Proving Temple's hypothesis for ¹Σ⁺, ³Σ⁺ and ³Π in NeF¹⁷⁺ at R = 0.4 bohr

Two electrons move in the continuum around fixed nuclei: Ne and F are a distance R apart, where R = 0.4. In atomic units Ĥ = h₁ + h₂ + 1/r₁₂, with h = −∇²/2 − 10/r_Ne − 9/r_F. Energies omit the nuclear repulsion, 90/0.4 = 225. The point group is C∞v, of whose rotations about the z axis only multiples of 45° are used to sort the states. In each of the sectors ¹Σ⁺ (totally symmetric), ³Σ⁺ and ³Π (transforming like x), the levels are E₀ ≤ E₁ ≤ …, with each multiplet counted once. How much repulsion must a bound on E₁ keep for Temple's inequality to bound E₀?

Bounds are rounded outwards (lower ones and ρ down, upper ones up). Gaps and widths come from the printed numbers, and the gaps are rounded up.

For a normalized ψ of K symmetrized correlated Gaussians, λ = ⟨Ĥ⟩ is an upper bound and r = (Ĥ − λ)ψ is the residual. If λ < ρ ≤ E₁, then (Ĥ − E₀)(Ĥ − ρ) ≥ 0, which gives Temple's E₀ ≥ λ − ‖r‖²/(ρ − λ). Even with half its kinetic energy, h is certified to stay above −131. So with T the electrons' kinetic energy and any s > 0, Ĥ + c ≥ (T + s)/2 for c = 262 + s/2. Dividing the product by Ĥ + c discounts the residual's short wavelengths, and gives the weighted bound E₀ ≥ λ − μ(ρ + c)/(ρ − λ) for a certified μ ≥ 2⟨r|(T + s)⁻¹|r⟩. Both norms are rounded up far enough to cover the rounding of λ.

The states of h below −9.2 are counted by the eigenvalues above 1 of its Birman–Schwinger kernel. Expanding that in 1300 Sturmians, with a bound on the rest, shows that eigenvalue number 30 is at most 0.961, so there are only 29: 9×σ + 6×π + 3×δ + φ. Gaussian orbitals |i⟩ approximate those, and 3×σ + 2×π more, marked °, allow for correlation. Bounds on their residuals prove h ≥ Σ eᵢ|i⟩⟨i| − 9.2(1 − P), where P projects on all 36. These are the main ones used below, with their radius about the centre of charge, their mean inverse distance from each kind of centre (which shows where they sit) and their e:

orbital | √⟨r²⟩ | ⟨1/r_Ne⟩ | ⟨1/r_F⟩ | e
1σ | 0.236 | 8.35 | 3.92 | −74.752
2σ | 0.275 | 4.54 | 7.96 | −62.098
1π | 0.409 | 2.88 | 2.71 | −32.300
3σ | 0.577 | 2.55 | 2.06 | −26.652
4σ | 0.44 | 3.15 | 3.19 | −25.290
5σ | 0.67 | 2.02 | 2.34 | −22.204
2π | 0.58 | 2.19 | 2.22 | −20.829
3π | 0.89 | 1.51 | 1.46 | −16.061
6σ | 1.1 | 1.34 | 1.19 | −13.857
8σ | 1.2 | 1.13 | 1.22 | −11.906
4π | 0.96 | 1.26 | 1.27 | −11.671
5π | 1.2 | 1.20 | 1.21 | −11.495
10σ° | 0.67 | 3.60 | 3.00 | −6.287
7π° | 0.65 | 3.40 | 3.56 | −2.722
12σ° | 0.64 | 5.00 | 5.34 | −1.866

Without repulsion a configuration has its bare energy, the sum of its e. A state with an electron outside P is only known to lie above −74.752 − 9.2 = −83.952, a ceiling on every bound from these orbitals. Bazley's projection restores part of the repulsion: by Cauchy–Schwarz, 1/r₁₂ is at least the operator that is (Q r₁₂ Q)⁻¹ on a set Q of configurations and 0 elsewhere, so that replacement lowers every level. A bound is set either by an eigenvalue of the matrix inside Q or by something left outside. Q starts from the lowest two configurations. Each later step adds the lowest one outside if that holds the bound down, and otherwise the one that gains most at that step. The first few give a certificate: with their bare energies D on a diagonal and a rounded matrix M ≥ Q r₁₂ Q, completing squares in D + M⁻¹ − x leaves as many negative ones as there are eigenvalues below x. That is done with the exact M⁻¹ and shown rounded, without terms under 0.0005, and rounding M and x can leave it a little below the table's row for the same configurations. The conclusions use each table's last row, and not these short certificates. Each table also shows how far below λ the two bounds on E₀ fall with that ρ, rounded up.

¹Σ⁺ has 12·13/2 (σ⊗σ) + 8·9/2 (π⊗π) + 3·4/2 (δ⊗δ) + 1·2/2 (φ⊗φ) = 121 configurations. With K = 256 (44 s), λ = −144.611217, ‖r‖² = 45.7, s = 50, c = 287 and μ = 3.52×10⁻⁵.

added to Q | its bare energy | ρ set by | ρ | ρ − λ | Temple gap | weighted gap
nothing |  | 1σ 2σ | −136.85 | 7.761217 | 5.89 | 0.000681
(1σ)² | −74.752 − 74.752 = −149.504 | 1σ 2σ | −136.85 | 7.761217 | 5.89 | 0.000681
1σ 2σ | −74.752 − 62.098 = −136.850 | Q's matrix | −133.05 | 11.561217 | 3.96 | 0.000469
(2σ)² | −62.098 − 62.098 = −124.196 | Q's matrix | −132.98 | 11.631217 | 3.93 | 0.000467
1σ 5σ | −74.752 − 22.204 = −96.956 | Q's matrix | −132.91 | 11.701217 | 3.91 | 0.000464
1σ 12σ° | −74.752 − 1.866 = −76.618 | Q's matrix | −132.85 | 11.761217 | 3.89 | 0.000462
1σ 8σ | −74.752 − 11.906 = −86.658 | Q's matrix | −132.80 | 11.811217 | 3.87 | 0.000460
all 121 |  | Q's matrix | −132.30 | 12.311217 | 3.72 | 0.000443

Dropping the repulsion already gives ρ > λ. For the first three, with x = −132.997:

rows of M | rows of M⁻¹, to four decimals | diagonal of D + M⁻¹ − x
0.274  −0.066  −0.073 | 4.0370  0.7497  0.7762 | −12.4700
−0.066  0.285  0.068 | 0.7497  3.8392  −0.6571 | −0.0138
−0.073  0.068  0.314 | 0.7762  −0.6571  3.5075 | 12.3085

The quadratic form is about −12.470(v₁ − 0.060v₂ − 0.062v₃)² + 12.357(v₃ − 0.049v₂)² + 0.0011v₂². Outside Q nothing is below 1σ 3σ at −101.404, so E₁ ≥ −132.997, against the table's −132.98.

³Σ⁺ has 12·11/2 (σ⊗σ) + 8·7/2 (π⊗π) + 3·2/2 (δ⊗δ) = 97 configurations. With K = 256 (44 s), λ = −134.249177, ‖r‖² = 40.9, s = 50, c = 287 and μ = 2.05×10⁻⁵.

added to Q | its bare energy | ρ set by | ρ | ρ − λ | Temple gap | weighted gap
nothing |  | 1σ 3σ | −101.41 | 32.839177 | 1.25 | 0.000116
1σ 2σ | −74.752 − 62.098 = −136.850 | 1σ 3σ | −101.41 | 32.839177 | 1.25 | 0.000116
1σ 3σ | −74.752 − 26.652 = −101.404 | 1σ 4σ | −100.05 | 34.199177 | 1.20 | 0.000113
1σ 4σ | −74.752 − 25.290 = −100.042 | Q's matrix | −99.65 | 34.599177 | 1.19 | 0.000112
1σ 6σ | −74.752 − 13.857 = −88.609 | Q's matrix | −99.60 | 34.649177 | 1.19 | 0.000111
1σ 10σ° | −74.752 − 6.287 = −81.039 | Q's matrix | −99.54 | 34.709177 | 1.18 | 0.000111
2σ 5σ | −62.098 − 22.204 = −84.302 | Q's matrix | −99.51 | 34.739177 | 1.18 | 0.000111
all 97 |  | Q's matrix | −99.42 | 34.829177 | 1.18 | 0.000111

Dropping the repulsion already gives ρ > λ. For the first three, with x = −99.653:

rows of M | rows of M⁻¹, to four decimals | diagonal of D + M⁻¹ − x
0.431  −0.012  −0.023 | 2.3277  0.0503  0.1149 | −34.8693
−0.012  0.571  −0.007 | 0.0503  1.7527  0.0286 | 0.0017
−0.023  −0.007  0.469 | 0.1149  0.0286  2.1383 | 1.7493

The quadratic form is about −34.869(v₁ − 0.001v₂ − 0.003v₃)² + 1.750(v₃ + 0.016v₂)² + 0.0013v₂². Outside Q nothing is below 1σ 5σ at −96.956, so E₁ ≥ −99.653, against the table's −99.65.

³Π has 12·8 (σ⊗π) + 8·3 (π⊗δ) + 3·1 (δ⊗φ) = 123 configurations. With K = 256 (62 s), λ = −104.50539, ‖r‖² = 44.8, s = 50, c = 287 and μ = 0.000203. This ψ also reaches ³Φ, which Bazley's bound puts above −84.523.

added to Q | its bare energy | ρ set by | ρ | ρ − λ | Temple gap | weighted gap
nothing |  | 1σ 2π | −95.581 | 8.92439 | 5.02 | 0.00436
1σ 1π | −74.752 − 32.300 = −107.052 | 1σ 2π | −95.581 | 8.92439 | 5.02 | 0.00436
1σ 2π | −74.752 − 20.829 = −95.581 | 2σ 1π | −94.398 | 10.10739 | 4.44 | 0.00387
2σ 1π | −62.098 − 32.300 = −94.398 | Q's matrix | −93.861 | 10.64439 | 4.21 | 0.00369
1σ 5π | −74.752 − 11.495 = −86.247 | Q's matrix | −93.800 | 10.70539 | 4.19 | 0.00367
1σ 7π° | −74.752 − 2.722 = −77.474 | Q's matrix | −93.724 | 10.78139 | 4.16 | 0.00364
2σ 4π | −62.098 − 11.671 = −73.769 | Q's matrix | −93.717 | 10.78839 | 4.16 | 0.00364
all 123 |  | Q's matrix | −93.680 | 10.82539 | 4.14 | 0.00363

Dropping the repulsion already gives ρ > λ. For the first three, with x = −93.864:

rows of M | rows of M⁻¹, to four decimals | diagonal of D + M⁻¹ − x
0.457  −0.038  −0.009 | 2.2016  0.1480  0.0576 | −10.9864
−0.038  0.584  −0.048 | 0.1480  1.7369  0.1814 | 0.0199
−0.009  −0.048  0.467 | 0.0576  0.1814  2.1611 | 1.6271

The quadratic form is about −10.986(v₁ − 0.013v₂ − 0.005v₃)² + 1.627(v₃ + 0.112v₂)² + 0.0015v₂². Outside Q nothing is below 1σ 3π at −90.813, so E₁ ≥ −93.864, against the table's −93.861.

Below, E₀ is enclosed by λ and the smallest gap. Separate Ritz calculations bound E₁ from above. The width of E₀'s enclosure is given relative to the ionization energy (the ion's ground energy, from a separate trial function, less this level's upper bound: −74.738 + 144.611 = 69.873 for ¹Σ⁺, −74.738 + 134.249 = 59.511 for ³Σ⁺, −74.738 + 104.505 = 29.767 for ³Π).

sector | leading configurations of E₀ → E₁ (uncertified) | E₀ | width | E₁ | E₁ − E₀
¹Σ⁺ | (1σ)² (98%) → 1σ 2σ (98%) | [−144.611660, −144.611217] | 0.00063% | [−132.3, −131.727] | [12.311, 12.885]
³Σ⁺ | 1σ 2σ (over 99%) → 1σ 3σ (over 99%) | [−134.249288, −134.249177] | 0.00019% | [−99.42, −99.367] | [34.829, 34.883]
³Π | 1σ 1π (over 99%) → 1σ 2π (97%) | [−104.50902, −104.50539] | 0.012% | [−93.68, −93.573] | [10.825, 10.937]

The second Ritz value of ψ's Gaussians, −99.176 in ³Σ⁺ and −93.476 in ³Π, is above E₁ and would be a false ρ. The lowest triplet is ³Σ⁺, as the same methods give ³Π ≥ −104.50902, ³Δ ≥ −90.920, ³Φ ≥ −84.523 and at least −83.952 in every other sector.